Rotational levels of ²⁰⁵Tl¹³⁰Te up to J = 80

For the ²Σ⁺ state of ²⁰⁵Tl¹³⁰Te, with electron spin ignored, let ρ = r/(2.729 Å) > 0 be the scaled bond length and z = 1 − 1/ρ. At rotational quantum number J, in cm⁻¹,

H_J = 0.02847(−d²/dρ² + J(J + 1)/ρ²) + V, V = 185200z² − 332000z³ + 130000z⁴ − 477000z⁵ + 18000000z⁶.

The constant B = 0.02847 belongs to the reduced mass 79.513 u. V was fitted to B3LYP/def2-TZVPP energies from 2.53 to 3.02 Å (rms error 0.3 cm⁻¹ about its unrounded minimum) and made to keep a single well outside that range; the rounded numbers define H_J.

Bound the lowest eigenvalue E(J) for J ≤ 80, and the rotational constant B₀ = 0.02847⟨1/ρ²⟩ of the J = 0 state. All claims are about this model, not about experiment.

Bounds, including the coefficients of linear ones, the range of B₀'s percentage change and any figure marked "at least", are rounded outwards (lower ones down, upper ones up). Gaps and percentages come from the printed numbers.

By Sturm's theorem V ≥ 145490(z − 0.0002)² − 0.03 for all z < 1. The right side is Kratzer's potential, 145490/ρ² − 290921.8/ρ + 145431.8. Its 1/ρ² term joins the centrifugal one, leaving a Coulomb problem at any J. With g = 145490/0.02847 = 5110291.53 and n = ½ + √(g + (J + ½)²),

E(J) ≥ 145490·0.9998²·(1 − g/n²) − 0.03.

At J = 0, n = 2261.095449 and E ≥ 64.2; at J = 80, n = 2262.528246 and E ≥ 248.3. The curve 146000(z − 0.0005)² − 1, also under V and with its own g = 5128205.13, gives a lower bound β on the next level when n is raised by 1.

Trial functions ρ^p exp(−bρ) have rational moments. For J = 0 take p = 2552.35 and b = 2550, so that (5104.7 − k)⟨zᵏ⁺¹⟩ = (4.7 − 2k)⟨zᵏ⟩ + k⟨zᵏ⁻¹⟩ and ⟨z⟩ = 0.000921, ⟨z²⟩ = 0.000196423, ⟨z³⟩ = 3.878×10⁻⁷, ⟨z⁴⟩ = 1.15×10⁻⁷, ⟨z⁵⟩ = 2.29×10⁻¹⁰ and ⟨z⁶⟩ = 1.13×10⁻¹⁰. The kinetic energy is 0.02847·2550²/5103.7 = 36.2729 and ⟨V⟩ = 36.3776 − 0.1288 + 0.0150 − 0.0001 + 0.0020. The sum ε, rounded up below, is an upper bound, and with the variance σ² Temple's lower bound is ε − σ²/(β − ε).

J | Kratzer's bound | p | b | ε | σ² | β | Temple's bound
0 | 64.2 | 2552.35 | 2550 | 72.539 | 5.01 | 192 | 72.496
20 | 76.2 | 2549.5 | 2547 | 84.476 | 5.02 | 203.9 | 84.433
40 | 110.9 | 2548 | 2545 | 119.141 | 5.02 | 238.5 | 119.098
60 | 168.3 | 2543.8 | 2540 | 176.509 | 5.06 | 295.8 | 176.466
80 | 248.3 | 2544.9 | 2540 | 256.537 | 5.00 | 375.7 | 256.494

At J = 80 the gap between the bounds, relative to the rotational energy 184.0, is 4.5% with Kratzer's curve (100 ms) and 0.023% with Temple's (70 ms, given β). Mixing in the powers ρ^(p−2) to ρ^(p+2) gives [256.525358, 256.525378], or 1.1×10⁻⁵% (4 ms, given β, p and b), and with ρ^(p−4) to ρ^(p+4) the gap is 5.4×10⁻⁷% (5 ms). Those nine functions give 72.527172 ≤ E(0) ≤ 72.527173, 84.464141 ≤ E(20) ≤ 84.464142, 119.129426 ≤ E(40) ≤ 119.129427, 176.497354 ≤ E(60) ≤ 176.497355 and 256.525375 ≤ E(80) ≤ 256.525376.

H_J is linear in λ = J(J + 1), so E is a minimum of linear functions and concave in λ. It lies above the chord from λ = 0 to 6480, and below the line given by the J = 0 trial function, whose ⟨1/ρ²⟩ is 5100²/(5104.7·5103.7). For all 81 values of J at once,

72.527 + 0.0283947λ ≤ E(J) ≤ 72.539 + 0.0284232λ.

At J = 40 (λ = 1640) this reads 119.094308 ≤ E ≤ 119.153048. The chord loses 0.035 there, against 8.2 for Kratzer's curve.

B₀ is the slope at λ = 0, so it lies between the slopes of the chords on either side. The operator is just as well defined for the unphysical λ = ±¼. Thirteen functions give E ≥ 72.52006665731 at λ = −¼, E ≤ 72.52717245621 at 0 and E ≥ 72.53427825453 at ¼, so 0.0284231932 ≤ B₀ ≤ 0.0284231956. Zero-point motion thus changes the rotational constant of ²⁰⁵Tl¹³⁰Te by −0.1645% to −0.1643%. Dunham's first-order estimate, with ω = 2√(0.02847·185200) and a₁ = −332000/185200 − 2, is B + 3B²(1 + a₁)/ω = 0.0284232405, too high by at least 4.4×10⁻⁸.

Concavity also makes the rigid rotor E(0) + B₀λ an upper bound. Its certified excess, beside the usual centrifugal estimate (0.02847²/185200)λ², is:

J | excess | estimate
20 | [0.0007711, 0.0007742] | 0.00077203
40 | [0.0117818, 0.0117878] | 0.0117712
60 | [0.058704, 0.058715] | 0.0586268
80 | [0.184087, 0.184106] | 0.183774

At J = 80 the estimate is too low by at least 0.00031.

Gaps and ratios use the printed bounds unless stated. Intermediate decimals and uncertified values are each rounded from full precision.